Ground-state bootstrap of a triangle of double wells

On the whole of ℝ³, with ħ = 1, H = ½(p_x² + p_y² + p_z²) + V and
  V = −2(x² + y² + z²) + (x⁴ + y⁴ + z⁴) + 0.5[(x² − y²)² + (x² − z²)² + (y² − z²)²].
Bound the ground energy E₀ on both sides.

Bounds, including derived ones, are rounded outwards (lower ones down, upper ones up). Widths and growth factors come from the printed numbers, and keep two significant digits.

Expanded, V = 2x⁴ − x²y² − x²z² + 2y⁴ − y²z² + 2z⁴ − 2x² − 2y² − 2z². The ground state is invariant under z → −z, y → −y, x → −x, (y, z) → (z, y) and (x, y) → (y, x). The partial derivatives of V are
  V_x = 8x³ − 2xy² − 2xz² − 4x
  V_y = −2x²y + 8y³ − 2yz² − 4y
  V_z = −2x²z − 2y²z + 8z³ − 4z
Stationarity, ⟨[H, O]⟩ = 0, gives
  O = xp_x: ⟨p_x²⟩ = 8⟨x⁴⟩ − 2⟨x²y²⟩ − 2⟨x²z²⟩ − 4⟨x²⟩
So E₀ = ⟨ε⟩, with ε = 6x⁴ − 3x²y² − 3x²z² + 6y⁴ − 3y²z² + 6z⁴ − 4x² − 4y² − 4z².

Every state has ⟨O†O⟩ ≥ 0, and the ground state also has ⟨O†[H, O]⟩ ≥ 0, as O cannot lower its energy. For O = ∂_x + W, with a polynomial W, these are ⟨P⟩ ≥ 0 and ⟨N⟩ ≥ 0, where
  P = xV_x + W² − W_x, N = ½V_xx − 2WV_x + 0.5|∇W|², and likewise in the other variables.

From below:
  O = ∂_x + 0.5x: P₁ = 8x⁴ − 2x²y² − 2x²z² − 3.75x² − 0.5
  O = ∂_y + 0.5y: P₂ = −2x²y² + 8y⁴ − 2y²z² − 3.75y² − 0.5
  O = ∂_z + 0.5z: P₃ = −2x²z² − 2y²z² + 8z⁴ − 3.75z² − 0.5
  ε − 0.5P₁ − 0.5P₂ − 0.5P₃ = 2x⁴ − x²y² − x²z² + 2y⁴ − y²z² + 2z⁴ − 2.125x² − 2.125y² − 2.125z² + 0.75
This equals −2.7 + vᵀGv, where the positive pivots of G's Gaussian elimination show that it is a sum of squares:
  v = (z², y², x², 1), G = [2, −0.5, −0.5, −1.0625; −0.5, 2, −0.5, −1.0625; −0.5, −0.5, 2, −1.0625; −1.0625, −1.0625, −1.0625, 3.45], pivots ≈ 2.0, 1.9, 1.7, 0.063
Hence E₀ ≥ −2.7.

From above:
  O = ∂_x + 3.8x: N₄ = −60.8x⁴ + 15.2x²y² + 15.2x²z² + 42.4x² − y² − z² + 5.22
  O = ∂_y + 3.8y: N₅ = 15.2x²y² − 60.8y⁴ + 15.2y²z² − x² + 42.4y² − z² + 5.22
  O = ∂_z + 3.8z: N₆ = 15.2x²z² + 15.2y²z² − 60.8z⁴ − x² − y² + 42.4z² + 5.22
  −ε − 0.1N₄ − 0.1N₅ − 0.1N₆ = 0.08x⁴ − 0.04x²y² − 0.04x²z² + 0.08y⁴ − 0.04y²z² + 0.08z⁴ − 0.04x² − 0.04y² − 0.04z² − 1.566
This equals −1.63 + vᵀGv:
  v = (z², y², x², 1), G = [0.08, −0.02, −0.02, −0.02; −0.02, 0.08, −0.02, −0.02; −0.02, −0.02, 0.08, −0.02; −0.02, −0.02, −0.02, 0.064], pivots ≈ 0.080, 0.075, 0.067, 0.034
Hence E₀ ≤ 1.63.

Give weight 1 to x, y and z and weight 2 to each momentum. Both conditions, for all O up to a total weight, and stationarity, for products of two such O, form a semidefinite program in the moments. Its least and greatest ⟨H⟩ bound E₀, and its duals are checked exactly. The width between the bounds is relative to the zero-point energy, E₀ − min V ≈ 3.45.

constraints | free moments | lower | upper | width | seconds
⟨V⟩ with position moments only | 3 | −3.0001 | none | — | 0.02
weight 2, without ⟨O†[H, O]⟩ ≥ 0 | 3 | −2.64 | none | — | 0.04
weight 2 (13 operators) | 3 | −2.64 | 1.51 | 1.2 | 0.06
weight 3 (32 operators) | 7 | 0.34 | 1.35 | 0.29 | 0.1
weight 4 (71 operators) | 13 | 0.4492 | 0.69 | 0.070 | 0.2
weight 5 (140 operators) | 22 | 0.45199 | 0.4566 | 0.0013 | 0.6
weight 6 (259 operators) | 36 | 0.4522068 | 0.452268 | 1.8×10⁻⁵ | 2
weight 7 (448 operators) | 56 | 0.45221154 | 0.45221244 | 2.6×10⁻⁷ | 8

Trial states give E₀ ≤ 0.476 (Hartree product) and E₀ ≤ 0.4522152 (24 oscillator states a variable). The bootstrap's upper bound passes the first at weight 5.

With constraints left out at weight 5, each bound's distance from the opposite end of the best interval, [0.45221154, 0.45221244], grows by the factor in brackets:

restriction | lower | upper
momenta appear in no product | 0.33 (×550) | 1.51 (×240)
no product of two momenta | 0.4494 (×13) | 0.78 (×75)
no O above weight 2 mixes variables | 0.428 (×110) | 0.77 (×72)
⟨O†O⟩ only without momenta | 0.407 (×200) | 0.61 (×36)
⟨O†[H, O]⟩ ≥ 0 only to weight 4, stationarity kept | 0.4492 (×14) | 0.69 (×54)

The same constraints bound other means. The further columns are uncertified.

mean of | certified at weight 5 | a loose optimum at weight 2, without ⟨O†[H, O]⟩ ≥ 0 | Hartree product state
x² | [0.4234, 0.4246] | 1.056 | 0.41
x²y² | [0.1964, 0.1983] | 1.12 | 0.17
x⁴ | [0.4057, 0.4074] | 1.115 | 0.39
p_x² | [0.7658, 0.7687] | 0.24 | 0.76

The loose optimum has ⟨x⁴⟩/⟨x²⟩² = 1.00, as if |x| took a single value, while the true ratio is in [2.250, 2.273]. The covariance of x² and y² is in [0.0161, 0.0191], so they are correlated. O = x − 0.16x³ + 0.05xy² + 0.05xz² has zero mean, ⟨O[H, O]⟩ ≤ 0.3799 and ⟨O²⟩ ≥ 0.342, so E₁ − E₀ ≤ 1.111 (diagonalization gives 1.098).